Gap of a frustration-free condensate with 5 modes

N bosons with annihilators a, b, c, d, e have the Hamiltonian H/N, where H = B₁†B₁ + B₂†B₂ + 3B₃†B₃ + B₄†B₄ + 2B₅†B₅ + 3B₆†B₆ + B₇†B₇ + B₈†B₈ and
B₁ = a² − ab
B₂ = a² − b²
B₃ = ab − b²
B₄ = ac − bc
B₅ = ad − bd
B₆ = ae − be
B₇ = 2ae − cd
B₈ = 2be − cd
Bound the least nonzero level Δ as N → ∞.

All bounds are rounded outwards (lower ones down, upper ones up).

H is a sum of positive terms hᵢⱼ, one for each pair of particles. On monomials in the creation operators it acts by differentiation, and is an integer matrix. It conserves n(c) − n(d) and n(c) + n(e). Two particles: H = [[4,−1,−2], [−2,4,−6], [−2,−3,8]] on a²,ab,b²; H = [[1,−1], [−1,1]] on ac,bc; H = [[2,−2], [−2,2]] on ad,bd; H = [[7,−3,−2], [−3,7,−2], [−2,−2,2]] on ae,be,cd; and H = 0 on any other pair. So a pair term has norm at most 10.829.

Upper bounds. A condensate φ on which every B vanishes has zero energy. Move one boson to an eigenvector of the weighted sum of ∇B∇Bᵀ/|φ|². That state is an eigenstate of H/N up to an error of order 1/√N, so each nonzero eigenvalue x is at least Δ. A search for condensates with low x gave these examples. By amplitudes a:b:c:d:e,
0:0:1:0:0 has [[1,−1,0,0,0], [−1,1,0,0,0], [0,0,0,0,0], [0,0,0,2,0], [0,0,0,0,0]], x³(x − 2)² = 0, so Δ ≤ 2.
0:0:0:1:0 has [[2,−2,0,0,0], [−2,2,0,0,0], [0,0,2,0,0], [0,0,0,0,0], [0,0,0,0,0]], x³(x − 2)(x − 4) = 0, so Δ ≤ 2.
0:0:6:0:1 has [[43,−39,0,−12,0], [−39,43,0,−12,0], [0,0,0,0,0], [−12,−12,0,72,0], [0,0,0,0,0]]/37, x³(37x − 76)(37x − 82) = 0, so Δ ≤ 76/37.
0:0:0:12:1 has [[295,−291,−24,0,0], [−291,295,−24,0,0], [−24,−24,288,0,0], [0,0,0,0,0], [0,0,0,0,0]]/145, x³(145x − 292)(145x − 586) = 0, so Δ ≤ 292/145.
1:1:0:12:0 has [[148,−148,0,0,0], [−148,148,0,0,0], [0,0,144,0,−24], [0,0,0,0,0], [0,0,−24,0,4]]/73, x³(73x − 148)(73x − 296) = 0, so Δ ≤ 148/73.
4:4:1:48:6 has [[4989,−4845,−576,−12,96], [−4845,4989,−576,−12,96], [−576,−576,4608,96,−768], [−12,−12,96,2,−16], [96,96,−768,−16,128]]/2373, x³(2373x − 4882)(791x − 3278) = 0, so Δ ≤ 2.058.

Lower bounds. H² sums products of pair terms that coincide (≥ 0), share one particle (T) or are disjoint (R ≥ 0). If T + tR ≥ κH for n particles and some fixed t, averaging over the n-subsets of N particles gives T + tR(n − 3)/(N − 3) ≥ κH(N − 2)/(n − 2). For large N the left side is at most H², so Δ ≥ κ/(n − 2). For n = 3, κ is the least generalized eigenvalue away from the zero mode. On the classes of connected states on which H acts:
a³,a²b,ab²,b³: H = [[12,−2,−2,0], [−6,12,−8,−6], [−6,−8,16,−18], [0,−2,−6,24]], T = [[102,−28,−22,48], [−84,138,−104,−18], [−66,−104,282,−468], [48,−6,−156,438]], 3κ³ − 117κ² + 1368κ − 4816 = 0, κ = 6.701
a²c,abc,b²c: H = [[6,−2,−2], [−4,6,−8], [−2,−4,10]], T = [[22,−12,2], [−24,36,−48], [2,−24,46]], (κ − 3)(κ − 6) = 0, κ = 3
a²d,abd,b²d: H = [[8,−3,−2], [−6,8,−10], [−2,−5,12]], T = [[48,−28,8], [−56,80,−104], [8,−52,96]], 23κ² − 344κ + 1136 = 0, κ = (172 − 24√6)/23
a²e,abe,acd,b²e,bcd: H = [[18,−4,−2,−2,0], [−8,18,−2,−12,−2], [−4,−2,5,0,−3], [−2,−6,0,22,−2], [0,−2,−3,−4,5]], T = [[222,−88,−26,−14,18], [−176,276,−12,−312,−4], [−52,−12,24,44,−16], [−14,−156,22,358,−30], [36,−4,−16,−60,24]], (κ − 4)(145κ³ − 5150κ² + 51384κ − 113816) = 0, κ = 3.087
ac²,bc²: H = [[2,−2], [−2,2]], T = [[4,−4], [−4,4]], κ = 2
ace,bce,c²d: H = [[8,−4,−4], [−4,8,−4], [−2,−2,4]], T = [[24,−16,−8], [−16,24,−8], [−4,−4,8]], (κ − 2)(3κ − 10) = 0, κ = 2
ad²,bd²: H = [[4,−4], [−4,4]], T = [[16,−16], [−16,16]], κ = 4
ade,bde,cd²: H = [[9,−5,−4], [−5,9,−4], [−2,−2,4]], T = [[44,−36,−8], [−36,44,−8], [−4,−4,8]], (κ − 2)(7κ − 40) = 0, κ = 2
ae²,be²,cde: H = [[14,−6,−2], [−6,14,−2], [−4,−4,2]], T = [[116,−84,−8], [−84,116,−8], [−16,−16,8]], (κ − 4)(κ − 10) = 0, κ = 4
So Δ ≥ 2.

Lower bounds on Δ as n grows. Knabe's version uses only the n-particle gap ε and the pair term's norm, and the other columns are κ/(n − 2):
n | largest matrix | gap ε of H ≥ | Knabe (ε − 10.829)/(n − 2) | t = 0 | t = 1 | t = 100 | seconds
3 | 5 | 4 | none | 2 | 2 | 2 | 0.07
4 | 7 | 6 | none | 2 | 2 | 2 | 0.1
5 | 9 | 8 | none | 2 | 2 | 2 | 0.2
7 | 15 | 12 | 0.2342 | 2 | 2 | 2 | 0.4
10 | 26 | 18 | 0.896 | 2 | 2 | 2 | 1
15 | 51 | 28 | 1.32 | 2 | 2 | 2 | 3

So Δ = 2 exactly. A worst state (uncertified) at n = 15, t = 100 has mean composition 3:3:94:≈0:≈0%, against 0:0:100:0:0% for the nearest tied best condensate above.